The best shape of cluster for the two-orbital Kanamori model on the face-centred cubic lattice at n = 2

Spin-½ electrons move on an infinite three-dimensional lattice. Each site i also has a second orbital, labelled i′. The bond vectors, in the lattice basis, are (1,0,0), (0,1,0), (0,0,1), (1,0,−1), (1,−1,0), (0,1,−1). Each site has twelve bonds.

  H = Σ_bonds [−t T_ij − t′ T_i′j′] + Σ_sites [U d_i + U₂ d_i′ + ε′ n_i′ + U′ n_i n_i′ − J_H(2 S_i·S_i′ + (1/2) n_i n_i′ − P_ii′)],

with T_ij = Σ_σ (c†_iσ c_jσ + h.c.), n_i = n_i↑ + n_i↓, d_i = n_i↑ n_i↓, S_i the spin at i and P_ij = c†_i↑ c†_i↓ c_j↓ c_j↑ + h.c. Here t = 1, t′ = 0.2, U = 6, U₂ = 6, ε′ = 2, U′ = 3 and J_H = 1.5. There are n = 2 electrons per site, and e is the ground-state energy per site.

Which of these clusters of four sites gives the highest lower bound on e? Sites are named by position, so 100 is the site at (1,0,0).
  (a) 010 011 012 101
  (b) 010 011 100 101
  (c) 010 011 100 110
  (d) 000 001 010 100

Bounds are rounded outwards (lower ones down, upper ones up), and a tiny safety margin can shift even round values. Gaps come from the printed numbers.

Averaging a ground state over the lattice's symmetries keeps its energy and gives equivalent terms equal means. So if a cluster operator h has the same total coefficient, for each type of term, as one cell of H − μ Σ (n_i + n_i′), then e − 2μ = ⟨h⟩, which is at least the lowest level λ of h over all sectors of particle number and Sᶻ. Each bound has its own best μ, and a cluster's means refer to a mixture of the lowest states of h with the right density. A cell has six bonds, so with the sites numbered as listed, equal weights are:
cluster | bonds | shape | weight of a bond | of a site
(a) | 12 23 24 | star | 2 | 1/4
(b) | 12 13 24 34 | 4-ring | 3/2 | 1/4
(c) | 12 13 14 24 34 | two triangles | 6/5 | 1/4
(d) | 12 13 14 23 24 34 | complete graph | 1 | 1/4

Upper bounds come from trial states. Uncorrelated sites, filled at random so as to minimize just the on-site terms, have energy 3.5. A Hartree–Fock state in a doubled cell (local spins up to 0.49 per orbital, hardly any net spin) gives e ≤ 2.6003. Separate rods holding 5/12 of the bonds, in matrix-product states of bond dimension 50, give e ≤ 3.0686. A gap is the distance from a lower bound to 2.6003, relative to the energy 3.5 − 2.6003 = 0.8997 gained over the uncorrelated sites.

Each bound is at its best μ. N lists the particle numbers in one optimal mixture, with uncertified probabilities.
cluster | equal weights | optimized weights | gap | N | seconds
(a) | −2.7775 | −2.0742 | 520% | 7 (0.12), 8 (0.76), 9 (0.12) | 46
(b) | −1.6748 | −1.6748 | 475% | 8 | 4
(c) | −0.8231 | −0.4481 | 339% | 8 | 5
(d) | 0.4792 | 0.4792 | 236% | 8 | 3

Cluster (d) is best either way. Here a cluster with more bonds always gives the better optimized bound. Reweighting helps (a) most, by 0.7033.

The weights of (a), at μ = 6.04, round to
  h = −6(T_12 + T_23 + T_24)/3 − 1.2(T_1′2′ + T_2′3′ + T_2′4′)/3 + 0.25(P_11′ + P_33′ + P_44′)/3 + 1.25 P_22′ − 3 S_2·S_2′ + 6 d_2 + 1.84(d_1′ + d_3′ + d_4′)/3 + 4.16 d_2′ − 0.02(n_1 n_1′ + n_3 n_3′ + n_4 n_4′)/3 + 2.27 n_2 n_2′ − 0.29(n_1′ + n_3′ + n_4′)/3 − 3.75 n_2′ + 0.01(n_1 + n_3 + n_4)/3 − 6.05 n_2.
With 0, 1, 2, … electrons the lowest levels are about 0.00, −7.62, −12.13, −13.61, −14.113, −14.147, −14.150, −14.153, −14.155, −14.158, −14.161, −13.73, −13.27, −12.27, −9.50, −5.53, 0.84. The proved minimum gives e ≥ −14.1606 + 6.04 × 2 = −2.0806. A separate certificate, not shown, has less rounded coefficients, and its own minimum over all particle numbers gives −2.0742.

The weights of (c), at μ = 7.57, round to
  h = −4.52(T_12 + T_13 + T_24 + T_34)/4 − 1.48 T_14 − 0.83(T_1′2′ + T_1′3′ + T_2′4′ + T_3′4′)/4 − 0.37 T_1′4′ + 1.28(P_11′ + P_44′)/2 + 0.22(P_22′ + P_33′)/2 − 2.48(S_1·S_1′ + S_4·S_4′)/2 − 0.52(S_2·S_2′ + S_3·S_3′)/2 + 4.59(d_1 + d_4)/2 + 1.41(d_2 + d_3)/2 + 5.64(d_1′ + d_4′)/2 + 0.36(d_2′ + d_3′)/2 + 1.73(n_1 n_1′ + n_4 n_4′)/2 + 0.52(n_2 n_2′ + n_3 n_3′)/2 − 4.85(n_1′ + n_4′)/2 − 0.72(n_2′ + n_3′)/2 − 5.99(n_1 + n_4)/2 − 1.58(n_2 + n_3)/2.
The levels are about 0.00, −5.55, −10.47, −12.75, −14.48, −15.17, −15.53, −15.585, −15.593, −15.578, −15.43, −15.13, −13.80, −12.20, −10.09, −7.79, −5.28. The proved minimum gives e ≥ −15.5927 + 7.57 × 2 = −0.4527. A separate certificate with less rounded coefficients gives −0.4481.

For (d) the weights, at μ = 7.81, round to
  h = −6(T_12 + T_13 + T_14 + T_23 + T_24 + T_34)/6 − 1.2(T_1′2′ + T_1′3′ + T_1′4′ + T_2′3′ + T_2′4′ + T_3′4′)/6 + 1.5(P_11′ + P_22′ + P_33′ + P_44′)/4 − 3(S_1·S_1′ + S_2·S_2′ + S_3·S_3′ + S_4·S_4′)/4 + 6(d_1 + d_2 + d_3 + d_4)/4 + 6(d_1′ + d_2′ + d_3′ + d_4′)/4 + 2.25(n_1 n_1′ + n_2 n_2′ + n_3 n_3′ + n_4 n_4′)/4 − 5.81(n_1′ + n_2′ + n_3′ + n_4′)/4 − 7.81(n_1 + n_2 + n_3 + n_4)/4.
The levels are about 0.00, −4.95, −9.58, −11.38, −12.97, −13.78, −14.60, −14.86, −15.141, −14.86, −14.54, −13.45, −12.36, −11.26, −9.59, −7.91, −6.24. The proved minimum gives e ≥ −15.1408 + 7.81 × 2 = 0.4792.

The gap 2.1211 of (d) splits among the terms of H by the difference of their uncertified means:
term | coefficient per site | mean in the bound | in the best trial state | part of the gap
T_ij | −6 | 0.62564 | 0.27220 | 2.121
T_i′j′ | −1.2 | 0.36043 | 0.07223 | 0.346
d_i | 6 | 0.12281 | 0.10102 | −0.131
d_i′ | 6 | 0.02977 | 0.00598 | −0.143
S_i·S_i′ | −3 | 0.16033 | 0.19065 | −0.091
Three smaller terms, not listed, make up 0.019.

Two shapes can share H, each adding its own λ. Pairing (d) with (c) gains nothing at this precision. No other pair was tried.

Result: 0.4792 ≤ e ≤ 2.6003, a gap of 236%. The lower bound comes from cluster (d), as worked above.

With U, U₂, U′ and J_H set to zero, the optimized bounds become (a) −6.5511, (b) −6.2001, (c) −4.4405 and (d) −3.4001, so the lead is unchanged.